Five pairs in 10 levels of a Dirac cone, with two bands

A grain has 10 twofold levels at ε₁, …, ε₁₀ = 0, 0.5, 1.1, 1.9, 3, 6, 7.1, 7.9, 8.5, 9. With b_i† creating a pair in level i and n_i = b_i†b_i = 0 or 1, H = Σ 2ε_i n_i − Σ G_ij b_i†b_j, where G_ij = 0.5 among odd levels, 0.25 among even ones and −0.3 between the two. Bound the lowest energy E of 10 electrons that are all paired (252 states).

Bounds are rounded outwards (lower ones down, upper ones up). Gaps come from the printed numbers.

The best single filling of five levels gives E ≤ 13 − 2 = 11. Second-order perturbation theory lowers that by 0.5²/8.2 + 0.5²/11 + 0.5²/12 + 0.5²/14.2 + … (25 terms) ≈ 0.252, to 10.748, which the bounds below show to be over E. ⟨H⟩ is linear in the positive matrix P_ij = ⟨b_i†b_j⟩ of trace 5, and a single pair's energies are ≥ −0.95, 0.74, 1.77, 3.58, …, so E ≥ 5·(−0.95) = −4.75. Yang's cap of 5·6/10 = 3 on P's eigenvalues gives E ≥ 3·(−0.95) + 2·0.74 ≥ −1.37.

Projected BCS gives E ≤ 10.6777 and diagonalization gives E ≤ 10.6736, a gain of 0.3264 on the single filling, and gaps are shares of that. Minimizing ⟨H⟩ under more and more conditions that every state obeys (⪰ 0 marks a Gram matrix) gives lower bounds:
(1) P ⪰ 0, ⟨n_i⟩ ≤ 1 and Σ⟨n_i⟩ = 5 (55 moments, 30 ms): E ≥ 2.4324, gap 2525%. This optimum has |P(1,2)| = 1.00, above √((1 − ⟨n₁⟩)(1 − ⟨n₂⟩)) = √((1 − 1.00)(1 − 1.00)), which (2) forbids.
(2) Holes, ⟨b_i b_j†⟩ ⪰ 0 (55 moments, 30 ms): E ≥ 10.6682, gap 1.7%.
(3) Positive density matrices for all 45 sets of two levels (100 moments, 0.2 s): E ≥ 10.6682, no gain to these digits.
(4) ⟨n_i n_j⟩ ⪰ 0 and Σ_j ⟨n_i n_j⟩ = 5⟨n_i⟩ (100 moments, 0.2 s): E ≥ 10.6695, gap 1.3%.
(5) The 20 matrices ⟨m b_i†b_j + (1 − m) b_j b_i†⟩ ⪰ 0, with m = n_k or 1 − n_k and i, j ≠ k (100 moments, 0.2 s): E ≥ 10.6695, no gain to these digits.
(6) Both halves of (5) separately, with Σ_(k≠i,j) ⟨n_k b_i†b_j⟩ = 4 P_ij for i ≠ j (460 moments, 0.4 s): E ≥ 10.6706, gap 0.92%.
At (5), dropping (2) gives 10.6617, (3) gives 10.6682 and (4) gives 10.6682.

Some of the moments at some of these optima (uncertified), beside the trial states':
optimum | (1) | (2) | (4) | (6) | projected BCS | diagonalization
⟨n₁⟩ | 1.00 | 0.99 | 0.99 | 0.99 | 0.99 | 0.99
⟨n₂⟩ | 1.00 | 1.00 | 1.00 | 1.00 | 1.00 | 1.00
⟨n₃⟩ | 1.00 | 0.99 | 0.99 | 0.99 | 0.99 | 0.99
⟨n₄⟩ | 1.00 | 0.99 | 0.99 | 0.99 | 0.99 | 0.99
⟨n₅⟩ | 0.86 | 0.98 | 0.98 | 0.98 | 0.98 | 0.98
⟨n₆⟩ | 0.03 | 0.01 | 0.01 | 0.01 | 0.01 | 0.01
⟨n₇⟩ | 0.05 | 0.01 | 0.01 | 0.01 | 0.01 | 0.01
⟨n₈⟩ | 0.02 | 0.004 | 0.004 | 0.004 | 0.004 | 0.004
⟨n₉⟩ | 0.03 | 0.01 | 0.01 | 0.01 | 0.01 | 0.01
⟨n₁₀⟩ | 0.01 | 0.003 | 0.003 | 0.003 | 0.003 | 0.003
P(5,1) | 0.93 | 0.01 | 0.01 | 0.01 | 0.01 | 0.01
P(5,4) | −0.93 | −0.01 | −0.01 | −0.01 | −0.01 | −0.01
P(5,6) | −0.17 | −0.07 | −0.07 | −0.07 | −0.06 | −0.07
P(5,7) | 0.21 | 0.08 | 0.08 | 0.08 | 0.07 | 0.08
P(5,10) | −0.10 | −0.03 | −0.03 | −0.03 | −0.04 | −0.03
P's top eigenvalue | 5.00 | 1.06 | 1.06 | 1.06 | 1.05 | 1.06

In all, E is 10.6706 to 10.6736, with the lower bound from step (6), whose own certificate isn't printed. Other sectors are bounded by separate runs of step (6) and of the trial states. A single electron added to level 6 blocks it and brings ε = 6, for an energy of 16.7419 to 16.7432, while 5 pairs have 10.6706 to 10.6736 and 6 have 22.3151 to 22.3204. The first minus the mean of the other two, an odd–even difference, is 0.2449 to 0.2504, so an unpaired electron in this level costs energy.